Certified bond orders and charges of a C₁₂H₁₂ hydrocarbon with one heptagon in the Hubbard model

The molecule is C₁₂H₁₂, with the SMILES C=CC1=C(C=C)C=CC(=C)C=C1. Its 12 carbons, numbered in that order, have one π orbital each, and the 12 bonds are 1–2–3–4–5–6, 7–8–9–10, 11–12, 3–12, 4–7 and 9–11. The Hamiltonian is H = −t Σ hᵢⱼ + U Σ nᵢ↑nᵢ↓, where hᵢⱼ = Σσ (c†ᵢσ cⱼσ + h.c.) hops along a bond. Here t = 1 and U = 1.5, so energies are in units of t.

Consider the lowest state of this finite lattice model with 12 π electrons and total spin S = Sᶻ = 0, or the equal mixture if there are several. We bound its expectation values of 12 local operators X, such as h₁₂, n₁₀, n₁↑n₁↓ and S₁·S₂. A bond's order is ⟨hᵢⱼ⟩/2.

Bounds are rounded outwards (lower ones down, upper ones up, after a tiny safety margin that can shift even round values). Ratios and percentages come from the printed numbers.

The Hückel levels are −2.262, −1.757, −1.481, −1, −0.779, −0.183, 0.311, 0.670, 1, 1.323, 1.989 and 2.170, so 12 free electrons close a shell below a gap of 0.494. Atom by atom, the frontier orbitals are (0.29, 0.05, −0.28, −0.28, 0.05, 0.29, 0.17, 0.31, −0.12, −0.64, 0.31, 0.17) at −0.183 and (0.41, −0.13, −0.37, 0.37, 0.13, −0.41, 0.13, −0.41, 0, 0, 0.41, −0.13) at 0.311. A Lanczos vector of spin 0 over 853,776 determinants shows that the lowest singlet has ⟨H⟩ ≤ −10.9654, against −10.4059 for the best determinant found, a correlation energy of 0.5595. So that singlet's ⟨X⟩ lies between the least and greatest values over all moments that obey its ceiling on ⟨H⟩, make ⟨A†B⟩ a positive semidefinite matrix, and have ⟨A†Z⟩ = 0 for Z = Σnᵢ − 12 and the total Sᶻ and S⁺. They are also invariant under spin rotations and the symmetry (1↔6, 2↔5, 3↔4, 7↔12, 8↔11). A and B run over 1, cᵢσ, nᵢ, nᵢ↑nᵢ↓, cᵢ↑cᵢ↓ and the spins Sᵢ and the families below, together with adjoints, spin-rotated images and i ↔ j.

level | added | moments | ⟨H⟩ ≥ | room under the ceiling | room/correlation energy | seconds for all X
1 | nᵢ↓cᵢ↑ on the 12 atoms | 364 | −11.3831 | 0.4177 | 75% | 4.0
2 | Sᶻᵢcⱼ↑ + S⁻ᵢcⱼ↓ on the 12 bonds | 734 | −11.1519 | 0.1865 | 33% | 19
3 | Sᶻᵢcₖ↑ + S⁻ᵢcₖ↓ on the 15 pairs i, k two bonds apart; c†ᵢσ cⱼσ′ and cᵢσ cⱼσ′ on the 12 bonds | 1888 | −11.0664 | 0.1010 | 18% | 150
4 | stationarity conditions, ⟨[H, A†B]⟩ = 0, true of any eigenstate, for A and B of the form cᵢ↑ or nᵢ↓cᵢ↑ | 1971 | −11.0646 | 0.0992 | 18% | 210

Each end of each interval on ⟨X⟩ has its own verified certificate.

X | free electrons | level 1 | level 2 | level 3 | level 4 | symmetry-averaged trial state
h₁₂ | 1.762 | [1.00, 1.94] | [1.25, 1.88] | [1.365, 1.828] | [1.464, 1.741] | 1.669
h₂₃ | 0.898 | [0.34, 1.47] | [0.51, 1.30] | [0.606, 1.192] | [0.747, 1.050] | 0.872
h₃₄ | 1.201 | [0.13, 1.65] | [0.56, 1.54] | [0.745, 1.468] | [0.870, 1.319] | 1.214
h₃,₁₂ | 0.998 | [0.40, 1.57] | [0.57, 1.36] | [0.662, 1.247] | [0.790, 1.137] | 0.916
h₈₉ | 0.894 | [0.36, 1.30] | [0.52, 1.17] | [0.605, 1.093] | [0.737, 0.992] | 0.828
h₁₂ − h₈₉ | 0.868 | [−0.03, 1.36] | [0.26, 1.20] | [0.410, 1.106] | [0.559, 0.954] | 0.841
n₈ | 0.956 | [0.66, 1.32] | [0.75, 1.20] | [0.813, 1.141] | [0.919, 1.042] | 0.969
n₁₀ | 1.270 | [0.50, 1.60] | [0.72, 1.46] | [0.821, 1.370] | [0.948, 1.223] | 1.114
n₁↑n₁↓ | 0.238 | [0.00, 0.40] | [0.04, 0.31] | [0.069, 0.266] | [0.122, 0.199] | 0.163
n₁₀↑n₁₀↓ | 0.403 | [−0.01, 0.61] | [0.01, 0.50] | [0.051, 0.421] | [0.103, 0.322] | 0.232
S₁·S₂ | −0.291 | [−0.65, 0.65] | [−0.53, −0.23] | [−0.487, −0.274] | [−0.429, −0.326] | −0.396
S₈·S₉ | −0.075 | [−0.63, 0.63] | [−0.30, 0.03] | [−0.198, −0.011] | [−0.181, −0.023] | −0.086

Level 2 proves that bond 1–2 has a higher order than 8–9. Level 4 proves that the interaction lowers ⟨n₁↑n₁↓⟩ and that the interaction lowers ⟨S₁·S₂⟩. No level proves that atom 10 has a negative π charge or that atom 8 has a positive π charge, as in the trial state. Subtracting level 4's intervals of h₁₂ and h₈₉ would give [0.472, 1.004], 1.35 times as wide as bounding the difference itself. Stationarity narrows the intervals by 16% for S₈·S₉ up to 63% for n₈.

A worse trial state raises the ceiling. At level 3 the interval for h₈₉ then grows like this:

ceiling raised by | room | interval | width/√room
0 | 0.1010 | [0.605, 1.093] | 1.5
0.1 | 0.2010 | [0.489, 1.174] | 1.5
0.3 | 0.4010 | [0.320, 1.271] | 1.5
2 | 2.1010 | [−0.470, 1.415] | 1.3

From the first row to the third, the width goes as the room to the power 0.48, near the ½ expected if the least energy at fixed ⟨X⟩ is quadratic in ⟨X⟩.